Anisotropic Rabi model: bounds on ⟨a†a⟩

A doublet (σz = ±1, σ₊ = σ₋† = |↑⟩⟨↓|) couples to an untruncated oscillator a. In units of a's quantum,
H = a†a + 0.25σz + 1.5(aσ₊ + a†σ₋) + 0.6(a†σ₊ + aσ₋).
Enclose ⟨a†a⟩ in the lowest of the states that H connects to |0,↑⟩ (no quanta).

Bounds are rounded outwards (lower ones down, upper ones up), and pivots are rounded down. Widths come from the printed numbers.

aσ₋ annihilates |0,↑⟩, and a†σ₋ and a†σ₊ alternately generate |0,↑⟩, |1,↓⟩, |2,↑⟩, |3,↓⟩, |4,↑⟩, …. In this chain d(n) = ⟨n|H|n⟩ and β(n) = ⟨n−1|H|n⟩², counting sites from 0.
|2j,↑⟩: d(2j) = 2j + 0.25, β(2j) = 0.36(2j).
|2j+1,↓⟩: d(2j+1) = (2j+1) − 0.25 = 2j + 0.75, β(2j+1) = 2.25(2j+1).
Thus d = 0.25, 0.75, 2.25, 2.75, 4.25, 4.75, 6.25, 6.75, … and β = 0, 2.25, 0.72, 6.75, 1.44, 11.25, 2.16, 15.75, ….

The lowest state is a trial state for H + εa†a, whose lowest level therefore obeys E(ε) ≤ E(0) + ε⟨a†a⟩. So E(0) is needed from above, and E(±ε) from below. The state ψ = (100, −99, 53, −39, 13, −8, 2, −1) has Σψ² = 24369 and Σdψ² = 2500 + 7350.75 + 6320.25 + 4182.75 + 718.25 + 304 + 25 + 6.75 = 21407.75, and the links subtract 2(9900√2.25 + 5247√0.72 + 2067√6.75 + 507√1.44 + 104√11.25 + 16√2.16 + 2√15.75) ≥ 51322.2, so ⟨H⟩ ≤ (21407.75 − 51322.2)/24369 ≤ −1.2275. Its own value of a†a, (9801 + 5618 + 4563 + 676 + 320 + 24 + 7)/24369 ≈ 0.862, is no bound.

For ε = 0.05, d(2j) = 2.1j + 0.25 and d(2j+1) = 2.1j + 0.8. For any weight q > 0, a link can lower the energy by at most qψ(n)² + (β/q)ψ(n−1)², by a completed square. So H ≥ diag R, with R(n) = d(n) − q(n) − β(n+1)/q(n+1) and q(0) = 0. The weights q(2j) = 0.6(2j) and q(2j+1) = 0.75(2j+1) give
R(2j) = 2.1j + 0.25 − 0.6(2j) − 3 = 0.9j − 2.75,
R(2j+1) = 2.1j + 0.8 − 0.75(2j+1) − 0.6 = 0.6j − 0.55.
Beyond site 7, R(n) ≥ R(8) = 0.85 ≥ x = −1.1869, so there the pivots of H − x, eliminated inwards by p(n) = d(n) − x − β(n+1)/p(n+1), are at least q(n). From q(8) = 4.8, rounding down:
p(7): 8.2869 − 2.88/4.8 → 7.6869
p(6): 7.7369 − 15.75/7.6869 → 5.6879
p(5): 6.1869 − 2.16/5.6879 → 5.8071
p(4): 5.6369 − 11.25/5.8071 → 3.6996
p(3): 4.0869 − 1.44/3.6996 → 3.6976
p(2): 3.5369 − 6.75/3.6976 → 1.7113
p(1): 1.9869 − 0.72/1.7113 → 1.5661
p(0): 1.4369 − 2.25/1.5661 → 0.0002
All are positive, so E(0.05) ≥ −1.1869.

For ε = −0.05, d(2j) = 1.9j + 0.25 and d(2j+1) = 1.9j + 0.7. The same q gives R(2j) = 0.7j − 2.75 and R(2j+1) = 0.4j − 0.65. Beyond site 7, R(n) ≥ R(8) = 0.05 ≥ x = −1.2731, and from q(8) = 4.8:
p(7): 7.6731 − 2.88/4.8 → 7.0731
p(6): 7.2231 − 15.75/7.0731 → 4.9963
p(5): 5.7731 − 2.16/4.9963 → 5.3407
p(4): 5.3231 − 11.25/5.3407 → 3.2166
p(3): 3.8731 − 1.44/3.2166 → 3.4254
p(2): 3.4231 − 6.75/3.4254 → 1.4525
p(1): 1.9731 − 0.72/1.4525 → 1.4774
p(0): 1.5231 − 2.25/1.4774 → 0.0001
So E(−0.05) ≥ −1.2731.

Hence ⟨a†a⟩ ≥ (−1.1869 + 1.2275)/0.05 = 0.812 and ⟨a†a⟩ ≤ (−1.2275 + 1.2731)/0.05 = 0.912. With more digits in the energies, and ⟨a†a⟩ ≈ 0.859 as the scale:
last site kept | ε | lower | upper | width/⟨a†a⟩
3 | ±0.1 | 0.46 | 3.44 | 3.5
3 | ±0.01 | −2.52 | 4.27 | 7.9
3 | ±0.001 | −33.0 | 34.8 | 79
7 | ±0.1 | 0.78 | 0.97 | 0.22
7 | ±0.01 | 0.847 | 0.872 | 0.029
7 | ±0.001 | 0.826 | 0.892 | 0.077
12 | ±0.1 | 0.78 | 0.97 | 0.22
12 | ±0.01 | 0.850 | 0.869 | 0.022
12 | ±0.001 | 0.8582 | 0.8600 | 0.0021

The curvature −E″(0) ≈ 1.8 adds about 1.8|ε| to the width at small ε, while errors in the energies are divided by |ε|. From the row with last site 12 and ε = ±0.001, 0.8582 ≤ ⟨a†a⟩ ≤ 0.8600.